A particle in a polyiamond of 45 triangles

·· ·· ·· ·· ·· ▲A ▼B ▲C ▼D ·· ·· ··
·· ·· ·· ▼E ▲F ▼G ▲H ▼I ▲J ▼K ▲L ··
·· ▲M ▼N ▲O ▼P ▲Q ▼R ▲S ▼T ▲U ▼V ▲W
▲X ▼Y ▲Z ▼a ▲b ▼c ▲d ▼e ▲f ▼g ▲h ··
▼i ▲j ▼k ▲l ▼m ▲n ▼o ▲p ▼q ·· ·· ··
·· ·· ▲r ▼s ·· ·· ·· ·· ·· ·· ·· ··

These equilateral triangles of side 1 are joined along their common edges. Bound the lowest eigenvalue λ₁ of the continuum −∇² with hard walls. How much must be known about the higher levels?

Bounds are rounded outwards (lower ones down, upper ones up), and the tabulated levels μ are rounded down and Ritz values up. Gaps come from the printed bounds.

The area is 45√3/4, so Faber–Krahn gives λ₁ ≥ 0.9324. Along the three lattice directions, chord lengths ℓ are at most (6, 6, 4) in Q, R and c; (6, 5, 4) in P; (6, 4, 4) in H, I, S, T, U, d, e, f and g. Each chord costs at least π²/ℓ², |∇ψ|² is 2/3 of the three squared derivatives' sum, and no triangle, listed or not, has a smaller Σ1/ℓ² than the first, so λ₁ ≥ (2π²/3)(1/36 + 1/36 + 1/16) ≥ 0.7767.

Crouzeix–Raviart functions are linear on each triangle and match only at edge midpoints. Their lowest level μ obeys μu = 16u − 4s, where s sums u over the other edges of an edge's two triangles. By Collatz–Wielandt, the largest s/u for any positive u on the 56 inner edges bounds μ from below:

edge | u | s | s/u ≤
AB | 14 | 32 + 18 = 50 | 3.572
AG | 32 | 14 + 46 + 57 = 117 | 3.657
BC | 18 | 14 + 15 + 38 = 67 | 3.723
CD | 15 | 18 + 38 = 56 | 3.734
CI | 38 | 18 + 15 + 59 + 49 = 141 | 3.711
EF | 27 | 46 + 55 = 101 | 3.741
FG | 46 | 32 + 27 + 55 + 57 = 171 | 3.718
FP | 55 | 27 + 46 + 58 + 74 = 205 | 3.728
GH | 57 | 32 + 46 + 59 + 75 = 212 | 3.720
HI | 59 | 38 + 57 + 75 + 49 = 219 | 3.712
HR | 75 | 57 + 59 + 83 + 81 = 280 | 3.734
IJ | 49 | 38 + 59 + 31 + 54 = 182 | 3.715
JK | 31 | 49 + 54 + 13 = 116 | 3.742
JT | 54 | 49 + 31 + 70 + 52 = 202 | 3.741
KL | 13 | 31 + 16 = 47 | 3.616
LV | 16 | 13 + 32 + 13 = 58 | 3.625
MN | 14 | 16 + 34 = 50 | 3.572
MY | 16 | 14 + 14 + 30 = 58 | 3.625
NO | 34 | 14 + 58 + 54 = 126 | 3.706
OP | 58 | 55 + 34 + 54 + 74 = 217 | 3.742
Oa | 54 | 34 + 58 + 48 + 61 = 201 | 3.723
PQ | 74 | 55 + 58 + 83 + 81 = 277 | 3.744
QR | 83 | 75 + 74 + 81 + 81 = 311 | 3.747
Qc | 81 | 74 + 83 + 72 + 74 = 303 | 3.741
RS | 81 | 75 + 83 + 70 + 75 = 303 | 3.741
ST | 70 | 54 + 81 + 75 + 52 = 262 | 3.743
Se | 75 | 81 + 70 + 70 + 58 = 279 | 3.720
TU | 52 | 54 + 70 + 32 + 39 = 195 | 3.750
UV | 32 | 16 + 52 + 39 + 13 = 120 | 3.750
Ug | 39 | 52 + 32 + 40 + 22 = 146 | 3.744
VW | 13 | 16 + 32 = 48 | 3.693
XY | 14 | 16 + 6 + 30 = 52 | 3.715
Xi | 6 | 14 + 7 = 21 | 3.500
YZ | 30 | 16 + 14 + 48 + 34 = 112 | 3.734
Za | 48 | 54 + 30 + 34 + 61 = 179 | 3.730
Zk | 34 | 30 + 48 + 19 + 29 = 126 | 3.706
ab | 61 | 54 + 48 + 72 + 54 = 228 | 3.738
bc | 72 | 81 + 61 + 54 + 74 = 270 | 3.750
bm | 54 | 61 + 72 + 36 + 33 = 202 | 3.741
cd | 74 | 81 + 72 + 70 + 54 = 277 | 3.744
de | 70 | 75 + 74 + 54 + 58 = 261 | 3.729
do | 54 | 74 + 70 + 31 + 27 = 202 | 3.741
ef | 58 | 75 + 70 + 40 + 31 = 216 | 3.725
fg | 40 | 39 + 58 + 31 + 22 = 150 | 3.750
fq | 31 | 58 + 40 + 16 = 114 | 3.678
gh | 22 | 39 + 40 = 79 | 3.591
ij | 7 | 6 + 19 = 25 | 3.572
jk | 19 | 34 + 7 + 29 = 70 | 3.685
kl | 29 | 34 + 19 + 36 + 19 = 108 | 3.725
lm | 36 | 54 + 29 + 19 + 33 = 135 | 3.750
ls | 19 | 29 + 36 + 6 = 71 | 3.737
mn | 33 | 54 + 36 + 31 = 121 | 3.667
no | 31 | 54 + 33 + 27 = 114 | 3.678
op | 27 | 54 + 31 + 16 = 101 | 3.741
pq | 16 | 31 + 27 = 58 | 3.625
rs | 6 | 19 | 3.167

So μ ≥ 16 − 4×15/4 = 1, from TU, UV, bc, fg and lm. Liu's bound 1/λ₁ ≤ 1/μ + (0.1893h)² allows for what such functions miss on triangles of side h. With h = 1 it gives λ₁ ≥ 0.9654. From above, take a continuous piecewise linear ψ with these values on the lattice with h = 1/2, where dots lie on the wall:

                         ·   ·   ·   ·   ·
                       ·   3   3   2   ·
             ·   ·   ·   5   7   6   ·   ·   ·
               ·   3   8  11  11   9   5   3   ·
         ·   ·   ·   9  14  16  14  11   7   3   ·
       ·   3   6  10  15  18  18  15  10   5   1   ·
     ·   3   7  11  15  18  19  17  13   7   ·   ·   ·
   ·   3   6  10  13  16  17  16  13   7   3   ·
 ·   2   4   7  10  12  13  13  11   6   ·   ·   ·
   ·   2   3   5   7   7   7   6   4   ·
     ·   ·   ·   2   ·   ·   ·   ·   ·
           ·   0   ·
         ·   ·   ·

With Σψ² = 6826 and Σψψ′ = 18841 over neighbouring pairs, λ₁ ≤ 32(20478 − 18841)/(20478 + 18841) ≤ 1.333. On finer meshes, the same two methods give:

h | edges | μ | lower | upper | gap/upper | time
1/2 | 247 | 1.1723 | 1.160 | 1.321 | 12% | 20 ms
1/4 | 1034 | 1.2107 | 1.207 | 1.268 | 4.8% | 40 ms
1/8 | 4228 | 1.226 | 1.225 | 1.249 | 1.9% | 0.1 s
1/16 | 17096 | 1.2324 | 1.2321 | 1.2416 | 0.77% | 1.5 s (also bounding λ₂ to λ₅)

The finest mesh also proves λ₂ ≥ ρ = 2.41. For a normalized trial state u of energy Λ < ρ and a field σ with div σ = −Λu, let η² = ∫|σ − ∇u|². Lehmann–Goerisch gives 1/λ₁ ≤ 1/Λ + ρη²/(Λ²(ρ − Λ)).

degree | triangles | η² | lower | upper Λ | gap/upper | time
2 | 180 | 0.018 | 1.213 | 1.250 | 3.0% | 20 ms
4 | 180 | 0.0045 | 1.2304 | 1.23964 | 0.75% | 40 ms
2 | 336, graded | 0.0023 | 1.2341 | 1.2389 | 0.39% | 30 ms
4 | 492, graded | 2.1×10⁻⁵ | 1.236825 | 1.236869 | 0.0036% | 0.1 s

Keep degree 4 without grading, whose lowest Ritz values are 1.2397, 2.425, 3.526 and 4.017. With n states, ρ must bound level n + 1 and exceed the n-th of these.

n | source of ρ | ρ | λ₁ ≥ | gap/1.2397
1 | two equal discs (Krahn–Szegő) | 1.86 | 1.226 | 1.1%
1 | h = 1/2 | 2.25 | 1.2297 | 0.81%
1 | h = 1/4 | 2.36 | 1.2302 | 0.77%
1 | h = 1/16 | 2.41 | 1.2304 | 0.75%
2 | h = 1/16 | 3.50 | 1.2327 | 0.56%
4 | h = 1/16 | 5.57 | 1.2338 | 0.48%